LiBe⁶⁺ at a bond length of 10, lowest δ state: bounding the mean distance from the nucleus of charge 3 from both sides by a moment bootstrap

An electron moves around two fixed nuclei on the z axis: A, of charge 4, at z = −5, and B, of charge 3, at z = 5. Its distances are a from A and b from B. E is the lowest level with angular momentum 2 about the z axis. In atomic units, without the constant Coulomb energy between A and B,
  H = −∇²/2 + V, with V = −4/a − 3/b.
Take it as known from a trial state that E ≤ −1.184487. The trial state's other means are not bounds, however. The task is to bound the mean distance from the nucleus of charge 3 in the exact state, without a basis set.

Use the prolate spheroidal coordinates λ = (a + b)/10 and μ = (a − b)/10, and let p = λ² − μ², so that λ ≥ 1, −1 ≤ μ ≤ 1 and V = μ/(5p) − 7λ/(5p). The lowest state is unique and has no nodes beyond those that its symmetry forces, so it is χ times a function of λ and μ, where χ = (x + iy)². As ∇²χ = 0, ∇²(χf) = χΔf, where Δf = ∇²f + 2∇χ·∇f/χ. Then
  |∇λ|² = (λ² − 1)/(25p), |∇μ|² = (1 − μ²)/(25p), ∇λ·∇μ = 0, Δλ = 6λ/(25p), Δμ = −6μ/(25p).
The quantity to bound is the mean of O = 5λ − 5μ. In the trial state, which comes from a large variational calculation, this mean is about 10.18 (computed).

Let ψ be the lowest state, ⟨X⟩ the mean of X with weight |ψ|², and g = ∇ ln(ψ/χ). For any function f, ⟨f(H − E)⟩ = 0, which after integrating by parts reads
  ⟨f|g|²/2 + f(V − E) − Δf/4⟩ = 0.
For any vector field Y, integrating by parts gives
  ⟨Y·g + div Y/2⟩ = 0,
where div includes the weight |χ|², so that div(h∇v) = ∇h·∇v + hΔv. Here Y and ∇f must stay bounded near the charges, have no jumps, and grow at most like a power, so that no boundary term is left. The bootstrap keeps a few of these identities, forgets that they come from a wave function, and allows any probability distribution of the configuration and of g that satisfies them. The bound is the most extreme mean of any allowed distribution. An identity that this distribution already satisfies can't improve it alone. One that it violates may not either, if other distributions tie with it. To prove a bound, add the identities with multipliers, so that f and Y become sums. Completing the square in g gives
  ⟨f(V − E) − Δf/4 + div Y/2 − |Y|²/(2f)⟩ ≤ 0, provided that f ≥ 0.
As f ≥ 0, this stays true with E raised to −1.184487. Call the function in these brackets U. Then if O + U ≥ C everywhere, ⟨O⟩ ≥ C, and if O − U ≤ C everywhere, ⟨O⟩ ≤ C. “Proved” means that this was verified rigorously for all configurations by Bernstein subdivision. Proved bounds are rounded outwards. Limits are for ε → 0⁺, and a vanishing probability can still add to a mean that is large there. The distributions are rounded, so they meet even the kept identities only to within about 3% of their terms.

Each round scans a list of 26 simple identities (27 for the upper bound) for single additions, taking each f with its matching Y. It also looks for groups, by adding all the identities up to some degree and, if they gain, dropping the least useful in turn. It sets aside additions that gain too little, are numerically doubtful, or would bring more than 6 new identities or 14 in all. Of the rest it keeps the one with the largest estimate of ln(old gap/new gap)/(n + 1), even if another has a better bound. Here n is the number of identities added, and the gap is to the trial state's mean of O. Any other additions shown are picked afterwards, and only if their bounds are worse and don't nearly tie. The tests on the distributions also come afterwards, and play no part in the choice.

First the lower bound. Start with (1) and (2):
  (1) f = 1: ⟨|g|²⟩/2 + ⟨μ/p⟩/5 − 7⟨λ/p⟩/5 − E = 0.
  (2) Y = ∇λ: ⟨∇λ·g⟩ + 3⟨λ/p⟩/25 = 0.
With f = 0.1 and Y = 2∇λ, ⟨O⟩ ≥ 0.4 is proved.

Round 1. Some of the candidate identities:
  (3) Y = ∇μ: ⟨∇μ·g⟩ − 3⟨μ/p⟩/25 = 0.
  (4) Y = μ∇λ: ⟨μ∇λ·g⟩ + 3⟨λμ/p⟩/25 = 0.
  (5) Y = μ∇μ: ⟨μ∇μ·g⟩ + ⟨1/p⟩/50 − 7⟨μ²/p⟩/50 = 0.
Adding identities to those kept so far would give (computed):
  (3): ⟨O⟩ ≥ 0.7
  (4): no gain (meaning under about 1% of what is left to gain)
  (5): ⟨O⟩ ≥ 7.7
Keep (5). With f = 34.7 and Y = 250∇λ − 250μ∇μ, ⟨O⟩ ≥ 7.6 is proved.
The allowed distribution with the smallest ⟨O⟩ is about this one (computed), which no wave function has:
  probability 0.61 at λ = 1.124, μ = −0.8 (1.6 from A), with g = −7.2∇λ − 5.76∇μ
  probability 0.39 at λ = 1.706, μ = 0.76 (4.7 from B), with g = −7.2∇λ + 5.48∇μ

Round 2. Some of the candidate identities, tested on this distribution with E = −1.184487:
  (6) Y = μ³∇μ: ⟨μ³∇μ·g⟩ + 3⟨μ²/p⟩/50 − 9⟨μ⁴/p⟩/50 = 0.
    Here the left side is 0.0484 + 0.0434 − 0.0822 ≈ 0.0096.
  (7) f = λ: ⟨λ|g|²⟩/2 − 3⟨λ/p⟩/50 − 7⟨λ²/p⟩/5 + ⟨λμ/p⟩/5 − E⟨λ⟩ = 0.
    Here the left side is 1.20 − 0.08 − 2.41 − 0.13 + 1.60 ≈ 0.18.
  (8) Y = λ∇λ: ⟨λ∇λ·g⟩ + 7⟨λ²/p⟩/50 − ⟨1/p⟩/50 = 0.
    Here the left side is −0.240 + 0.241 − 0.023 ≈ −0.022.
  (3) as above.
    Here the left side is −0.0657 + 0.0787 ≈ 0.0130.
  (9) f = μ: ⟨μ|g|²⟩/2 + 3⟨μ/p⟩/50 − 7⟨λμ/p⟩/5 + ⟨μ²/p⟩/5 − E⟨μ⟩ = 0.
    Here the left side is −0.117 − 0.039 + 0.928 + 0.145 − 0.227 ≈ 0.690.
  (4) as above.
    Here the left side is −0.0105 − 0.0796 ≈ −0.0901.
Adding identities to those kept so far would give (computed):
  (6): ⟨O⟩ ≥ 8.89
  (7) and (8): ⟨O⟩ ≥ 8.10
  (3): ⟨O⟩ ≥ 7.83
  (4) and (9): ⟨O⟩ ≥ 8.75
Keep (6). With f = 39.6 and Y = 283∇λ + (130μ³ − 380μ)∇μ, ⟨O⟩ ≥ 8.82 is proved.
The allowed distribution with the smallest ⟨O⟩ is about this one (computed), which no wave function has:
  probability 0.748 at λ = 1.191, μ = −0.74 (2.3 from A), with g = −7.15∇λ − 5.77∇μ
  probability 0.19 at λ = 1.7, μ = 0.7 (5.0 from B), with g = −7.15∇λ + 5.59∇μ
  probability 0.062 at λ = 1.17, μ = −1 (on the axis, 0.85 from A), with g = −7.15∇λ − 6.31∇μ

Round 3. Some of the candidate identities, tested on this distribution with E = −1.184487:
  (7) as above.
    Here the left side is 1.12 − 0.08 − 2.35 − 0.17 + 1.52 ≈ 0.04.
  (8) as above.
    Here the left side is −0.216 + 0.235 − 0.022 ≈ −0.003.
  (10) Y = λ∇μ: ⟨λ∇μ·g⟩ − 3⟨λμ/p⟩/25 = 0.
    Here the left side is −0.091 + 0.103 ≈ 0.012.
  (4) as above.
    Here the left side is 0.064 − 0.103 ≈ −0.039.
  (3) as above.
    Here the left side is −0.0807 + 0.0898 ≈ 0.0091.
Adding identities to those kept so far would give (computed):
  (7) and (8): ⟨O⟩ ≥ 8.95
  (10): ⟨O⟩ ≥ 8.94
  (4) and (10): ⟨O⟩ ≥ 9.37
  (4): ⟨O⟩ ≥ 9.23
  (3): ⟨O⟩ ≥ 8.95
Keep (4) and (10). With f = 25.7 and Y = (172 − 20μ)∇λ + (14λ − 213μ + 70μ³)∇μ, ⟨O⟩ ≥ 9.33 is proved.
The allowed distribution with the smallest ⟨O⟩ is about this one (computed), which no wave function has:
  probability 0.848 at λ = 1.222, μ = −0.73 (2.5 from A), with g = −7.26∇λ − 5.66∇μ
  probability 0.083 at λ = 1.24, μ = −1 (on the axis, 1.2 from A), with g = −7.47∇λ − 6.24∇μ
  probability 0.059 at λ = 1.275, μ = 0.77 (2.5 from B), with g = −6.09∇λ + 4.44∇μ
  probability 0.01 at λ = 1.4, μ = 1 (on the axis, 2.0 from B), with g = −5.91∇λ + 4.8∇μ

Round 4. Some of the candidate identities, tested on this distribution with E = −1.184487:
  (7) as above.
    Here the left side is 1.05 − 0.08 − 2.34 − 0.18 + 1.46 ≈ −0.09.
  (8) as above.
    Here the left side is −0.200 + 0.234 − 0.022 ≈ 0.012.
  (3) as above.
    Here the left side is −0.0892 + 0.0893 ≈ 0.0001.
  (11) Y = μ²∇μ: ⟨μ²∇μ·g⟩ + ⟨μ/p⟩/25 − 4⟨μ³/p⟩/25 = 0.
    Here the left side is −0.0473 − 0.0298 + 0.0738 ≈ −0.0033.
  (12) f = λ²: ⟨λ²|g|²⟩/2 + ⟨1/p⟩/50 − 7⟨λ²/p⟩/50 − 7⟨λ³/p⟩/5 + ⟨λ²μ/p⟩/5 − E⟨λ²⟩ = 0.
    Here the left side is 1.29 + 0.02 − 0.23 − 2.87 − 0.22 + 1.79 ≈ −0.22.
  (9) as above.
    Here the left side is −0.59 − 0.04 + 1.27 + 0.13 − 0.77 ≈ 0.00.
Adding identities to those kept so far would give (computed):
  (7) and (8): ⟨O⟩ ≥ 9.49
  (3): no gain
  (3), (7), (11) and (12): ⟨O⟩ ≥ 10.11
  (9): no gain
Keep (3), (7), (11) and (12). Leaving one of them out would give, for example (computed):
  (3), (7) and (11) alone: ⟨O⟩ ≥ 9.71
  (3), (7) and (12) alone: ⟨O⟩ ≥ 9.65
With f = 89.777 − 12.5λ + 2.3λ² and Y = (531.2 − 18μ)∇λ + (380 − 30λ − 345μ − 300μ² − 114μ³)∇μ, ⟨O⟩ ≥ 10.105 is proved.

Now the upper bound. Start with (1) and (2).
No bound is found with these alone, so the search first adds (4), (5), (7), (8), (9) and (10).
With f = 1.23 + 16.174λ − 17.33μ and Y = (18.05 + 107λ − 114.8μ)∇λ + (107λ − 116μ)∇μ, ⟨O⟩ ≤ 10.202 is proved.
The allowed distribution with the largest ⟨O⟩ is left out, because once rounded it would make an addition that gains look useless.

Round 1. Some of the candidate identities:
  (13) Y = λ²∇μ: ⟨λ²∇μ·g⟩ − 3⟨λ²μ/p⟩/25 = 0.
  (14) Y = λμ∇λ: ⟨λμ∇λ·g⟩ + 7⟨λ²μ/p⟩/50 − ⟨μ/p⟩/50 = 0.
  (15) f = λ³: ⟨λ³|g|²⟩/2 + 3⟨λ/p⟩/50 − 6⟨λ³/p⟩/25 − 7⟨λ⁴/p⟩/5 + ⟨λ³μ/p⟩/5 − E⟨λ³⟩ = 0.
  (16) Y = λ³∇λ: ⟨λ³∇λ·g⟩ + 9⟨λ⁴/p⟩/50 − 3⟨λ²/p⟩/50 = 0.
Adding identities to those kept so far would give (computed):
  (13): ⟨O⟩ ≤ 10.2007
  (3): ⟨O⟩ ≤ 10.1971
  (14): ⟨O⟩ ≤ 10.2011
  (15) and (16): ⟨O⟩ ≤ 10.1873
Keep (15) and (16). With f = 3.06 + 18.267λ − 21.377μ + 0.05λ³ and Y = (23.97 + 126.7λ − 145.44μ + 0.1λ³)∇λ + (125λ − 147.38μ)∇μ, ⟨O⟩ ≤ 10.1876 is proved.
The allowed distribution with the largest ⟨O⟩ is left out, because once rounded it would make an addition that gains look useless.

Round 2. Some of the candidate identities:
  (17) Y = λ²∇λ: ⟨λ²∇λ·g⟩ + 4⟨λ³/p⟩/25 − ⟨λ/p⟩/25 = 0.
  (18) Y = μ²∇λ: ⟨μ²∇λ·g⟩ + 3⟨λμ²/p⟩/25 = 0.
Adding identities to those kept so far would give (computed):
  (3): ⟨O⟩ ≤ 10.1868
  (17): ⟨O⟩ ≤ 10.1870
  (18): no gain
  (12) and (17): ⟨O⟩ ≤ 10.1870
  (14): ⟨O⟩ ≤ 10.1862
Keep (14). With f = 3.4667 + 19.39λ − 22.874μ + 0.02λ³ and Y = (26.33 + 134.9λ − 155.33μ − 0.9λμ − 0.13λ³)∇λ + (132λ − 159μ)∇μ, ⟨O⟩ ≤ 10.1864 is proved.
One more round was tried, but did not end in a better proved bound.

Together, 10.105 ≤ ⟨O⟩ ≤ 10.1864.